Beyond T2 with three-electron density matrices: chloroethylene (H₂CCHCl) with C1–C2 at 2.6 Å, (6e, 6o)

The model geometry is planar Cs, with these bond lengths in Å: C1–C2 1.32; C2–Cl 1.72; C1–H1 1.08; C1–H2 1.08; C2–H3 1.08. Angles: Cl–C2–C1 123°, H1–C1–C2 120°, H2–C1–C2 122°, H3–C2–C1 124°. Dihedral: H1–C1–C2–Cl 180°. From there C1–C2 is set to 2.6 Å, the pieces moving rigidly. H is the Coulomb Hamiltonian of 6 electrons in the 6 natural orbitals of a ¹A′ CASSCF/cc-pVDZ solution, with 13 inner orbitals (11 a′, 2 a″) kept full. This finite model is defined by its integrals in double precision, and its lower bounds say nothing about the continuum.

Orbitals (Cs labels; main atomic weights):
1 (a′): σ(C1–H1); H1 1s 43%, C1 2p 36%
2 (a′): σ(C1–C2); C1 2p 37%, C2 2p 35%
3 (a″): π(C1–C2); C1 2p 50%, C2 2p 47%
4 (a″): π*(C1–C2); C1 2p 49%, C2 2p 47%
5 (a′): σ*(C1–C2); C1 2p 38%, C2 2p 29%, C2 2s 15%
6 (a′): σ*(C1–H1); H1 1s 54%, C1 2p 29%

The determinant Φ with occupations |222000⟩ lies at −536.5324 hartree. E is H's lowest singlet eigenvalue, in millihartree (mEh) from there, and −E will be called the correlation energy. How much of the gap that the two-electron conditions leave do the four three-electron conditions close, and which of them matter?

Energy bounds are rounded outwards (lower ones down, upper ones up). The gaps and percentages that follow come from the printed numbers, except the last sentence's shares, which are rounded to add up to 100%.

⟨H⟩ is linear in the one- and two-electron density matrices (the moments), so its minimum under conditions that every state obeys is a lower bound, here certified in interval arithmetic. The minimizing moments are called the optimum. With annihilators a, occupations n = a†a and their total N, ⟨B†B⟩ ≥ 0 for any linear combination B of monomials aa (D), a†a† (Q) or a†a (G). For aaa (T1) or a†aa (T2), the three-electron terms cancel in ⟨B†B + BB†⟩ ≥ 0. The moments are spin-invariant, and obey the sum rules ⟨X(N − 6)⟩ = ⟨XS_z⟩ = 0 for X = 1 or a†a.

Full CI (95 ¹A′ functions) gives a state Ψ with the leading weights |222000⟩ 0.459, |220200⟩ 0.258, |211110⟩ 0.133, |202020⟩ 0.077, |200220⟩ 0.061, |022002⟩ 0.0033. With such a weight, Φ may lie well above the Hartree–Fock determinant, which would make relative gaps look smaller. Ψ proves E ≤ −269.5611 and is numerically exact, so a lower bound's gap to that is its own slack. With two-electron moments alone:
conditions | E ≥ | gap | gap over −E | seconds
DQG | −277.93 | 8.3689 | 3.1% | 0.1
DQG+T1 | −271.160 | 1.5989 | 0.59% | 0.2
DQG+T1+T2 | −269.998 | 0.4369 | 0.16% | 0.9

T1 and T2 each ask only that a sum of two squares be positive. With three-electron moments as further unknowns, each square can be held positive alone: ⟨B†B⟩ ≥ 0 for B of type aaa (D3) and a†a†a† (Q3), which add up to T1, and a†aa (E3) and a†a†a (F3), which add up to T2. The sum rules, now also with X = a†a†aa, tie the 20 electron triples to the 15 pairs. The unknowns grow from 204 to 1,579, and the new conditions are matrices of these sizes, by spatial symmetry.
operators | a′ | a″
D3, Q3, spin 1/2 | 36 | 34
D3, Q3, spin 3/2 | 8 | 12
E3, F3, spin 1/2 | 112 | 104
E3, F3, spin 3/2 | 44 | 46

Each line below adds some of them to DQG+T1+T2. An eigenvalue is the least value of a condition's mean square over B with coefficients of norm 1, and the last column has those below −10⁻⁵ of the conditions left out, at the optimum found. That optimum is uncertified. Its three-electron moments do not enter ⟨H⟩ and need not be unique, so one violated inequality can sometimes be mended at no cost, even where the whole condition cannot.
added | E ≥ | gap over −E | share of the DQG+T1+T2 gap closed | seconds | eigenvalues
D3 and Q3 | −269.981 | 0.16% | 3.9% | 4.4 | E3 −0.0073, F3 −0.0064
E3 | −269.6170 | 0.021% | 87% | 5.4 | D3 −0.00002, Q3 −0.00068, F3 −0.00071
F3 | −269.6076 | 0.017% | 89% | 7.1 | D3 −0.00058, Q3 −0.00003, E3 −0.00070
E3 and F3 | −269.5770 | 0.0059% | 96% | 7.4 | Q3 −0.00001
all four | −269.5754 | 0.0053% | 97% | 8.3 | –

With D3 and Q3, the optimum violates E3, for example on orbitals 2 [σ(C1–C2)], 3 [π(C1–C2)], 4 [π*(C1–C2)] and 5 [σ*(C1–C2)]. Take B₁ = a†₅↓a₃↑a₂↑ and B₂ = a†₂↓a₄↑a₂↑.
rounded mean of | Ψ | optimum
B₁†B₁ = n₂↑n₃↑(1−n₅↓) = n₂↑n₃↑ − n₂↑n₃↑n₅↓ | 0.4638 | 0.4657
B₂†B₂ = n₂↑(1−n₂↓)n₄↑ | 0.0168 | 0.0161
B₁†B₂ = n₂↑a†₂↓a†₃↑a₅↓a₄↑ | 0.0876 | 0.0911
In the last column the cross term's size exceeds the Cauchy–Schwarz limit √(0.4657×0.0161) = 0.0866. For B = B₁ − 5B₂, ⟨B†B⟩ = 0.4657 + 25×0.0161 − 10×0.0911 = −0.0428, against 0.0078 in Ψ. T2 lets this pass, because the optimum's ⟨BB†⟩ is about 0.23, which makes up for it. Imposing this 2×2 block alone gives E ≥ −269.963, closing 4.3% of the gap of that rung.

With F3, the optimum violates E3, for example on orbitals 1 [σ(C1–H1)], 3 [π(C1–C2)], 4 [π*(C1–C2)], 5 [σ*(C1–C2)] and 6 [σ*(C1–H1)]. Take B₁ = a†₅↓a₁↓a₁↑, B₂ = a†₅↓a₃↓a₃↑, B₃ = a†₅↓a₄↓a₄↑ and B₄ = a†₅↓a₆↓a₆↑.
rounded mean of | Ψ | optimum
B₁†B₁ = n₁↑n₁↓(1−n₅↓) = n₁↑n₁↓ − n₁↑n₁↓n₅↓ | 0.783277 | 0.783299
B₂†B₂ = n₃↑n₃↓(1−n₅↓) | 0.463278 | 0.463616
B₃†B₃ = n₄↑n₄↓(1−n₅↓) | 0.260041 | 0.259772
B₄†B₄ = (1−n₅↓)n₆↑n₆↓ | 0.006117 | 0.006106
B₁†B₂ = (1−n₅↓)a†₁↑a†₁↓a₃↓a₃↑ | 0.001688 | 0.001942
B₁†B₃ = (1−n₅↓)a†₁↑a†₁↓a₄↓a₄↑ | −0.002228 | −0.002611
B₁†B₄ = (1−n₅↓)a†₁↑a†₁↓a₆↓a₆↑ | −0.067072 | −0.067058
B₂†B₃ = (1−n₅↓)a†₃↑a†₃↓a₄↓a₄↑ | −0.347016 | −0.346959
B₂†B₄ = (1−n₅↓)a†₃↑a†₃↓a₆↓a₆↑ | −0.000466 | −0.000034
B₃†B₄ = (1−n₅↓)a†₄↑a†₄↓a₆↓a₆↑ | 0.000435 | 0.000363
For B = B₁ − 15B₂ − 20B₃ + 12B₄, the last column gives ⟨B†B⟩ = 0.783299 + 225×0.463616 + 400×0.259772 + 144×0.006106 − 30×0.001942 + 40×0.002611 − 24×0.067058 − 600×0.346959 + 360×0.000034 − 480×0.000363 = −0.015649, against 0.096187 in Ψ. T2 lets this pass, because the optimum's ⟨BB†⟩ is about 33, which makes up for it. Imposing this 4×4 block alone gains next to nothing.

The optima can be compared with Ψ. In this selection, n with no arrow counts both spins, and S is an orbital's spin.
rounded mean of | Ψ | all four | DQG+T1+T2 | DQG
n₁ | 1.980 | 1.980 | 1.980 | 1.976
n₂ | 1.586 | 1.586 | 1.587 | 1.617
n₃ | 1.220 | 1.220 | 1.232 | 1.212
n₄ | 0.779 | 0.779 | 0.766 | 0.782
n₅ | 0.416 | 0.416 | 0.416 | 0.391
n₆ | 0.019 | 0.019 | 0.020 | 0.023
a†₄↑a†₄↓a₃↓a₃↑ | −0.416 | −0.416 | −0.415 | −0.465
a†₅↑a†₅↓a₂↓a₂↑ | −0.317 | −0.317 | −0.316 | −0.368
a†₆↑a†₆↓a₁↓a₁↑ | −0.085 | −0.085 | −0.085 | −0.093
S₂·S₃ | −0.081 | −0.081 | −0.083 | −0.030
S₃·S₅ | −0.051 | −0.051 | −0.048 | −0.008

So −269.5754 ≤ E ≤ −269.5611. The three-electron conditions divide the gap by about 0.4369/0.0143 = 31, for 9.2 times the run time. What is left is the sum of the certificate's squares in Ψ. In the one found, before rounding, E3 holds 53%, F3 holds 42%, Q3 holds 4% and the others 1%.